O(4) quantum rotors on the chain

Each site of the infinite chain has a unit vector n with 4 components, whose squared angular momentum L² has levels l(l + 2). A site has 2 neighbours.
H = ½ Σ L_i² − (3/2) Σ_⟨ij⟩ n_i·n_j.
Bound the ground-state energy per site, e.

Bounds are rounded outwards (lower ones down, upper ones up). Gaps come from the printed bounds.

Write the coupling as −(3/2)n·γn, where the matrix γ has 1/2 on bonds. Then −1 ≤ γ ≤ 1, and dropping L² gives e ≥ −3/2. Next give each bond the share |γ_ij| of its ends' kinetic energy. Its ground state is rotation invariant, and there it is |γ_ij| times the pendulum L² − 3 cos θ, with cos θ = n_i·n_j, which is tridiagonal on the zonal harmonics C_l, since cos θ C_l = ((l + 2)C_(l+1) + l C_(l−1))/(2l + 2). Its off-diagonal entries are negative, so putting any positive numbers in place of the C_l bounds it by the least ratio of a row's value to its C_l. Successive ratios C_l/C_(l−1) = 0.221, 0.118, 0.0816, 1, 1, … give at least −0.6632. The shares add up to ½ per site, so e ≥ −0.332.

Completing a square gives L_i² ≥ div F_i − F_i² for any tangent field F_i. For a matrix B = b(γ), let F_i be the part of (Bn)_i tangent to the sphere, and s = n_i·(Bn)_i. Then L_i² ≥ 3(B_ii − s) + s² − (Bn)_i², and s² − 3s ≥ −9/4. What is left of H is a quadratic form in unit vectors, which its extreme eigenvalue bounds, so
e ≥ (3/2) tr b − 9/8 − ½ max(b² + 3γ),
with the trace taken per site and the maximum over −1 ≤ γ ≤ 1. Closed walks give tr γ² = 2/2² = 1/2, tr γ⁴ = 6/2⁴ and tr γ⁶ = 20/2⁶, while tr γ = tr γ³ = tr γ⁵ = 0.
b = 1.854 − 0.809γ has tr b = 1.854 and b² + 3γ = 3.437316 + 0.000228γ + 0.654481γ² ≤ 4.0921, so e ≥ −0.391.
b = 1.925 − 0.845γ − 0.193γ² has tr b = 1.8285 and b² + 3γ = 3.705625 − 0.25325γ − 0.029025γ² + 0.32617γ³ + 0.037249γ⁴ ≤ 3.7868, so e ≥ −0.276.
b = 1.912 − 0.784γ − 0.217γ² − 0.101γ³ has tr b = 1.8035 and b² + 3γ = 3.655744 + 0.001984γ − 0.215152γ² − 0.045968γ³ + 0.205457γ⁴ + 0.043834γ⁵ + 0.010201γ⁶ ≤ 3.6564, so e ≥ −0.248.
The spherical model's b = √(3.529 − 3γ) has tr b ≥ 1.7711 by Gauss quadrature, so e ≥ −0.233.

From above, independent rotors with |ψ|² = exp(κ cos θ) have ⟨cos θ⟩ = m(κ) = I₂(κ)/I₁(κ) and energy (3/8)κm − (3/2)m². No κ that was tried goes below 0. Let h = 3γn. The Jastrow state |ψ|² = exp(½β Σ n·h) has, by parts, the energy ((3/8)β − ½)⟨n·h⟩. Take β = 0.64. Its bonds are independent, so ⟨n·h⟩ = 3m(0.96) ≥ 0.6938, and e ≤ −0.180.

The table collects the lower bounds, by the degree of b. Gaps to −0.180 are relative to the best trial state's |e|, 0.180.
method | e ≥ | gap | seconds
single bonds | −0.332 | 84% | –
degree 1 | −0.391 | 117% | 0.005
degree 2 | −0.276 | 53% | 0.008
degree 3 | −0.248 | 38% | 0.01
degree 5 | −0.236 | 31% | 0.01
degree 8 | −0.233 | 29% | 0.04
square root | −0.233 | 29% | 0.1
So −0.233 ≤ e ≤ −0.180. Second-order perturbation theory gives −(9/4)/12 ≈ −0.188, which isn't excluded. Spin waves give −3/2 + 3/2 × 1.559 ≈ 0.84, above a trial state.

With N components, the coupling scaled as N(N − 1), and the better lower bound's gap relative to the size of the upper bound:
N | factor | e ≥ (bonds) | e ≥ (square root) | e ≤ | state | gap
2 | 1/6 | −0.0571 | −0.0544 | −0.0303 | Jastrow | 80%
3 | 1/2 | −0.168 | −0.129 | −0.090 | Jastrow | 43%
5 | 5/3 | −0.550 | −0.367 | −0.299 | Jastrow | 23%
9 | 6 | −1.944 | −1.201 | −1.074 | Jastrow | 12%
16 | 20 | −6.438 | −3.813 | −3.566 | Jastrow | 6.9%
32 | 248/3 | −26.43 | −15.30 | −14.71 | Jastrow | 4.0%